How many s, p, d, f and g electrons does Cm²⁺ have?

The curium ion Cm²⁺ has 94 electrons and a fixed nucleus, with H = Σᵢ(−½∇ᵢ² − 96/rᵢ) + W (continuum, nonrelativistic, atomic units), where W sums 1/rᵢⱼ over 4371 pairs. Let n count the electrons with orbital angular momentum l. Bound ⟨n⟩ in an exact ground state, of energy E.

Bounds are rounded outwards (lower ones down, upper ones up). The gap and percentages come from the printed numbers.

The Hartree–Fock determinant [Rn] 5f⁸ ⁷F gives E ≤ −28392. So for any number t, a lower bound L on H + tn gives, in the ground state, t⟨n⟩ ≥ L − E ≥ L + 28392. Smearing the 94 electrons to Gaussians of width s lowers their repulsion, and their difference from a screening charge (charges q shaped like exp(−r²/a²)) has a positive Coulomb energy. Dropping that square gives Onsager's inequality W ≥ Σᵢu(rᵢ) − D, with u(r) = maxₛ[Σq erf(r/√(a² + s²))/r − 1/(√(2π)s)] and D = ΣΣqq′/√(π(a² + a′²)). That leaves independent electrons, whose lowest levels we add up. At t = 0, (q, a) = (3.8, 0.022), (15.3, 0.082), (38.3, 0.25), (35.2, 0.83) gives D ≤ 10942.67 (the unrounded sum of self-energies near 262, 1139, 2341, 596 and cross terms near 773, 654, 182, 2513, 729, 1755). At a few radii, with one term for each Gaussian and the smeared electron's self-energy last, adding the terms as rounded:

r | best s | u(r) | screened charge 96 − ru
0.01 | 0.011 | 165 + 208 + 173 + 48 − 36 = 558 | 90.4
0.03 | 0.016 | 112 + 198 + 172 + 48 − 25 = 505 | 80.9
0.1 | 0.035 | 38.0 + 135.8 + 162.6 + 47.6 − 11.4 = 372.6 | 58.7
0.3 | 0.082 | 12.7 + 51.0 + 114.0 + 45.6 − 4.9 = 218.4 | 30.5
1 | 0.29 | 3.80 + 15.30 + 38.29 + 31.41 − 1.38 = 87.42 | 8.6
3 | 1.2 | 1.27 + 5.10 + 12.76 + 11.69 − 0.33 = 30.49 | 4.5

Lower bounds on the filled levels of −½∇² − 96/r + u are 1s² −4066.10, 2s² −717.48, 2p⁶ −697.24, 3s² −185.61, 3p⁶ −175.12, 3d¹⁰ −155.05, 4s² −49.16, 4p⁶ −44.15, 4d¹⁰ −34.65, 4f¹⁴ −21.35, 5s² −11.67, 5p⁶ −9.62, 5d¹⁰ −5.95, 6s² −2.45, 6p⁶ −1.91, 5f⁸ −1.61, so E ≥ −17901.46 − 10942.67 ≥ −28845. That gap, 453 or 1.6% of the upper bound's size, gets divided by t, so t can't be small, while a large t distorts the atom.

The term tn shifts every level of one l by t, so t > 0 bounds the count from below and t < 0 from above. Each time the screening is refitted and the levels are refilled. An l that the determinant leaves empty is only lowered. The table has the best t tried from a round series, and, if that gives information, a smaller and a larger one.

l | t | L | count
s | 100 | −28126 | ≥ 2.6
s | 200 | −27549 | ≥ 4.2
s | 500 | −26349 | ≥ 4.0
s | −20 | −29342 | ≤ 47.5
s | −50 | −30547 | ≤ 43.1
s | −100 | −33126 | ≤ 47.4
p | 70 | −27670 | ≥ 10.3
p | 150 | −26710 | ≥ 11.2
p | 300 | −25557 | ≥ 9.4
p | −20 | −29692 | ≤ 65.0
p | −50 | −31289 | ≤ 58.0
p | −100 | −34634 | ≤ 62.5
d | 20 | −28394 | ≥ −0.1 (no information)
d | 50 | −27879 | ≥ 10.2
d | 100 | −27379 | ≥ 10.1
d | −20 | −29775 | ≤ 69.2
d | −50 | −31499 | ≤ 62.2
d | −100 | −35003 | ≤ 66.2
f | 3000 | −28401 | ≥ −0.1 (no information)
f | −20 | −29617 | ≤ 61.3
f | −50 | −31078 | ≤ 53.8
f | −100 | −34187 | ≤ 58.0
g | −15 | −29098 | ≤ 47.1
g | −30 | −29598 | ≤ 40.2
g | −70 | −31421 | ≤ 43.3

With the s levels raised by 200, (q, a) = (3.4, 0.021), (14.3, 0.077), (35.3, 0.24), (39, 0.78) gives D ≤ 10535.89 and, per electron, the lower bounds 1s² −3878.06, 2p⁶ −707.45, 2s² −527.31, 3p⁶ −182.81, 3d¹⁰ −163.23, 4p⁶ −48.22, 4d¹⁰ −38.84, 4f¹⁴ −25.88, 5p⁶ −10.91, 5d¹⁰ −7.10, 5f¹⁴ −2.45, 6p⁶ −2.31, 6d² −1.46, so H + tn ≥ −17012.18 − 10535.89 ≥ −27549. Compared with t = 0, the filling has 6 more in 5f and 2 more in 6d, with 2 fewer in 3s, 2 fewer in 4s, 2 fewer in 5s and 2 fewer in 6s. Hence the s count is ≥ (−27549 + 28392)/200 ≥ 4.2.

With the p levels lowered by 50, (q, a) = (4.7, 0.025), (18.8, 0.095), (36.2, 0.3), (28.8, 2.1) gives D ≤ 8747.89 and, per electron, the lower bounds 1s² −4100.07, 2p⁶ −780.48, 2s² −751.04, 3p⁶ −258.16, 3s² −218.60, 3d¹⁰ −188.38, 4p⁶ −122.59, 5p⁶ −80.81, 4s² −77.53, 6p⁶ −64.47, 4d¹⁰ −63.39, 7p⁶ −56.82, 8p⁶ −53.25, 9p⁶ −51.78, 10p⁶ −51.15, 4f¹² −50.97, so H + tn ≥ −22540.88 − 8747.89 ≥ −31289. Compared with t = 0, the filling has 6 more in 7p, 6 more in 8p, 6 more in 9p and 6 more in 10p, with 2 fewer in 4f, 2 fewer in 5s, 10 fewer in 5d, 8 fewer in 5f and 2 fewer in 6s. Hence the p count is ≤ (−31289 + 28392)/(−50) ≤ 58.0.

With the f levels lowered by 50, (q, a) = (5.6, 0.028), (20.9, 0.11), (34.7, 0.31), (29.9, 1.4) gives D ≤ 9644.59 and, per electron, the lower bounds 1s² −4091.32, 2s² −738.66, 2p⁶ −718.37, 3s² −204.25, 3p⁶ −193.84, 3d¹⁰ −174.23, 4f¹⁴ −88.02, 4s² −65.33, 5f¹⁴ −61.53, 4p⁶ −60.38, 6f¹⁴ −53.18, 7f¹⁴ −51.13, 4d² −51.09, so H + tn ≥ −21433.18 − 9644.59 ≥ −31078. Compared with t = 0, the filling has 6 more in 5f, 14 more in 6f and 14 more in 7f, with 8 fewer in 4d, 2 fewer in 5s, 6 fewer in 5p, 10 fewer in 5d, 2 fewer in 6s and 6 fewer in 6p. Hence the f count is ≤ (−31078 + 28392)/(−50) ≤ 53.8.

Taking the best rows, and that each count lies between 0 and 94:

l | determinant | certified
s | 2 + 2 + 2 + 2 + 2 + 2 | 4.2 to 43.1
p | 6 + 6 + 6 + 6 + 6 | 11.2 to 58.0
d | 10 + 10 + 10 | 10.2 to 62.2
f | 14 + 8 | 0.0 to 53.8
g | 0 | 0.0 to 40.2

The lower bounds account for 25.6 of the 94 electrons, or 27%. The table shows a positive mean count for s, p and d, and leaves that open for f and g.